Weighted clusters for the spin-1/2 J–Q model on a bond-depleted simple cubic lattice, J = (1, 0.5, 1), Q = 1

Spins 1/2 sit on an infinite simple cubic lattice with 1/3 of its bonds removed. Its 3D cell has four sites (A1, A2, B1, B2), and A2(0,−1,0) is A2 shifted by (0,−1,0) cells. Each cell's eight bonds form three symmetry classes:
class 1, J₁ = 1: A1–A2(0,−1,0), A1–A2(0,0,1) (making chains)
class 2, J₂ = 0.5: A1–B1, A2–B2 (making dimers)
class 3, J₃ = 1: A1–B2, A1–B2(1,−1,0), A2–B1, A2–B1(−1,1,0) (making chains)
H = Σ J Sᵢ·Sⱼ − Q Σ R counts each bond once, with Q = 1 and ħ = 1. Each cell has a term R on the rings A1–B1–A2–B2 and A1–B1–A2(1,−1,0)–B2(1,−1,0). On a ring 1–2–3–4, R = Π₁₂Π₃₄ + Π₁₄Π₂₃, with the singlet projector Πᵢⱼ = 1/4 − Sᵢ·Sⱼ. Bound the ground-state energy per site, e.

Bounds are rounded outwards (lower ones down, upper ones up). Unless stated otherwise, gaps and percentages come from the printed numbers.

Let c₁, c₂, c₃ be the means of ⟨S·S⟩ over each class and r that of ⟨R⟩ over the rings. Then e = 0.5 c₁ + 0.25 c₂ + c₃ − 0.5 r. One bond has S·S = −3/4, 1/4 at total spin 0, 1, with levels −0.75, 0.25 in classes 1 and 3; −0.375, 0.125 in class 2. R lies between 0 and 3/2. Term by term, e ≥ −(3/2) × 0.75 − (1/2) × 0.375 − (1/2) × 1.5 = −2.0625.

Any state bounds e from above. These repeat a unit along the given cell vectors, perhaps with commuting or disjoint gates on top, so that interval arithmetic can evaluate them on the infinite lattice.
optimized unit | repeated by | e ≤
eight unentangled spins | (1,0,−1) (1,−1,0) (0,1,1) | −0.6875 + 10⁻⁶
one 16-site cluster | (2,−1,−1) (1,0,−2) (0,1,1) | −1.0029
one 16-site cluster joined by four 4-site gates | (2,−1,−1) (0,1,1) (0,1,−1) | −1.0062

For Anderson's cluster bound, spread one cell's total couplings, 2 for c₁, 1 for c₂, 4 for c₃ and −2 for r, over the matching terms in a cluster, to make an operator W. Averaged over its symmetry copies, ⟨W⟩ = 4e in the ground state, so e ≥ λ/4 for its lowest eigenvalue λ. The weights can be tuned, and other terms added with weights that cancel over equivalent places, since neither changes that average. These are six of 48 clusters tried with tuned weights, each the best trade-off of bound and simplicity in its size range, except V, picked as a weaker contrast:
I, a class-3 bond with five of its six neighbours: A1, B2, A2, B1, B2(1,−1,0), A2(0,−1,0), A2(0,0,1)
II, a class-3 bond with five of its six neighbours and two further sites: A1, B2, A2, B1, B2(1,−1,0), A2(1,−1,0), A2(0,−1,0), A2(0,0,1), B1(−1,1,0)
III, a class-3 bond with its six neighbours and three further sites: A1, B2, A2, B1, A1(−1,1,0), B2(1,−1,0), A2(1,−1,0), B1(−1,1,0), A2(0,−1,0), A2(0,0,1), B2(−1,1,0)
IV, A1 with its five neighbours and six further sites: A1, B1, A2(0,−1,0), A2(0,0,1), B2, B2(1,−1,0), A2, A2(1,−1,0), A1(1,−1,0), A1(−1,1,0), B1(1,−1,0), B1(−1,1,0)
V, B1 with two of its three neighbours and ten further sites: B1, A2, A2(1,−1,0), B2, B2(1,−1,0), B1(1,−1,0), B1(−1,1,0), A1(1,−1,0), A1(−1,1,0), A1(1,0,0), A1(0,1,0), A1(0,0,−1), A1(1,−1,−1)
VI, a square with its eight neighbours and four further sites: A1, B1, A2, B2, A1(−1,1,0), A2(1,−1,0), B1(−1,1,0), B2(1,−1,0), A1(1,−1,0), A2(−1,1,0), B1(1,−1,0), B2(−1,1,0), A1(0,1,0), A1(0,0,−1), A2(0,−1,0), A2(0,0,1)

The table has certified lower bounds on e, with the number of free weights in brackets. The gap is from a row's best bound to the best trial state's energy, relative to 0.9437, that state's depth below the infinite-temperature energy −0.0625.
cluster | sites | bonds by class | equal weights | tuned weights | added pair terms | added four-site terms | gap | seconds
I | 7 | 2+2+3 | −1.3145 | −1.1338 (3) | −1.1225 (5) | −1.1206 (15) | 12% | 0.1
II | 9 | 2+3+5 | −1.1465 | −1.1107 (7) | −1.1054 (15) | −1.1023 (93) | 10% | 2
III | 11 | 2+4+7 | −1.1592 | −1.0963 (11) | −1.0842 (28) | not run | 8.3% | 1
IV | 12 | 2+5+8 | −1.1938 | −1.0905 (6) | −1.0856 (13) | −1.0837 (109) | 8.2% | 9
V | 13 | 4+4+6 | −1.3137 | −1.1171 (3) | −1.0971 (9) | not run | 9.6% | 0.9
VI | 16 | 4+6+10 | −1.1519 | −1.0779 (8) | −1.0724 (26) | not run | 7.0% | 26
On VI, tuned weights close 51% of the gap from −1.1519 and added pair terms 3.8%. The 12 sites of IV beat the 13 of V by 0.0134.

Number the sites of VI from 1 to 16. Each row's terms share its weight evenly.
for | terms | equal weight | mean in a ground state of that W | tuned weight
c₁ | 1–15, 1–16, 3–13, 3–14 | 2 | −0.282 | 2
c₂ | 1–2, 3–4 | 1/3 | −0.447 | 1.99
c₂ | 5–7, 6–8 | 1/3 | −0.439 | −0.57
c₂ | 9–11, 10–12 | 1/3 | −0.495 | −0.42
c₃ | 1–4, 2–3 | 0.8 | −0.315 | 1.96
c₃ | 1–8, 3–7 | 0.8 | −0.211 | 1.5
c₃ | 2–6, 4–5 | 0.8 | −0.242 | 0.64
c₃ | 5–12, 6–11 | 0.8 | −0.475 | −0.04
c₃ | 7–10, 8–9 | 0.8 | −0.483 | −0.06
r | 1–2–3–4 | −0.4 | 0.994 | −0.64
r | 1–2–6–8, 5–7–3–4 | −0.8 | 0.881 | −0.89
r | 5–7–10–12, 9–11–6–8 | −0.8 | 1.374 | −0.47
Equal weights let c₃ be −0.483 on 7–10 but −0.211 on the equivalent 1–8. Tuning gives these two terms the weights −0.030 and 0.75, and both means become −0.311 in a mixture of the tuned W's lowest states. For total Sᶻ = 0, 1, 2, 3, 4, W's lowest levels are −4.3114, −4.3114, −4.3114, −4.2687, −4.2251, and no other sector goes below the least of them. With these rounded weights, interval Cholesky factorization proves W ≥ −4.3114, so e ≥ −1.0779.

That optimum still tells apart operators that the lattice makes equivalent. Added terms equalize the sets (a), (b) and (c) in turn, each the best of up to four tried, using six of the 18 further free weights.
set | added terms | mean just before its turn | weight
(a) | S·S on 7–15, 7–16, 8–13, 8–14 | 0.136 | −0.22
(a) | S·S on 11–15, 11–16, 12–13, 12–14 | 0.200 | 0.22
(b) | S·S on 1–7, 3–8 | −0.113 | 0.13
(b) | S·S on 1–11, 3–12 | −0.093 | 0.36
(b) | S·S on 2–5, 4–6 | −0.121 | −0.27
(b) | S·S on 2–9, 4–10 | −0.124 | −0.22
(c) | S·S on 1–12, 3–11 | −0.087 | 0.28
(c) | S·S on 2–10, 4–9 | −0.112 | −0.2
(c) | S·S on 5–8, 6–7 | −0.112 | −0.08
The twelve earlier weights are now 2, 1.92, −0.56, −0.36, 2.02, 1.76, 0.11, −0.08, 0.19, −0.6, −1.06, −0.34. With this rounding, W ≥ −4.2944, so e ≥ −1.0736, a gain of 0.0043. With unrounded weights, the three steps bring 44%, 37% and 19% of the gain. The table's −1.0724 comes from a separate certificate, with all 26 free weights tuned to seven decimals.

The best lower bound is the table's entry for VI with added pair terms, whose certificate isn't printed. So −1.0724 ≤ e ≤ −1.0062, which is 0.3187 to 0.3849 below the unentangled state's −0.6875. Diagonalizing 16 sites with periods (1,0,1) (1,0,−1) (1,−2,−1) gives an uncertified −1.0819, which the lower bound rules out for the infinite lattice.
uncertified mean | optimum of cluster VI | best trial state | difference × coefficient in e
c₁ | −0.1623 | −0.0952 | 0.0336
c₂ | −0.5108 | −0.5241 | −0.0033
c₃ | −0.3047 | −0.2805 | 0.0242
r | 1.1176 | 1.0942 | 0.0117
The last column adds up to 0.0662, which is cluster VI's gap.

Retuning cluster IV, without added terms, at other values of Q gives these bounds, beside its uncertified means:
Q | e ≥ | c₁ | c₂ | c₃ | r
0.25 | −0.7247 | −0.29 | −0.31 | −0.40 | 0.83
0.5 | −0.8352 | −0.26 | −0.37 | −0.38 | 0.93
0.75 | −0.9576 | −0.22 | −0.44 | −0.35 | 1.02
1.25 | −1.2315 | −0.16 | −0.54 | −0.30 | 1.15
1.5 | −1.3783 | −0.13 | −0.57 | −0.27 | 1.19
2 | −1.6832 | −0.10 | −0.61 | −0.24 | 1.24
Used as a trial state at another Q, the original ground state has energy e + (−0.5 r)(Q − 1), which can't be below that row's bound. Since e ≤ −1.0062, Q = 2 gives r ≤ (−1.6832 + 1.0062)/(−0.5) ≤ 1.354 and Q = 0.25 gives r ≥ (−0.7247 + 1.0062)/0.375 ≥ 0.750.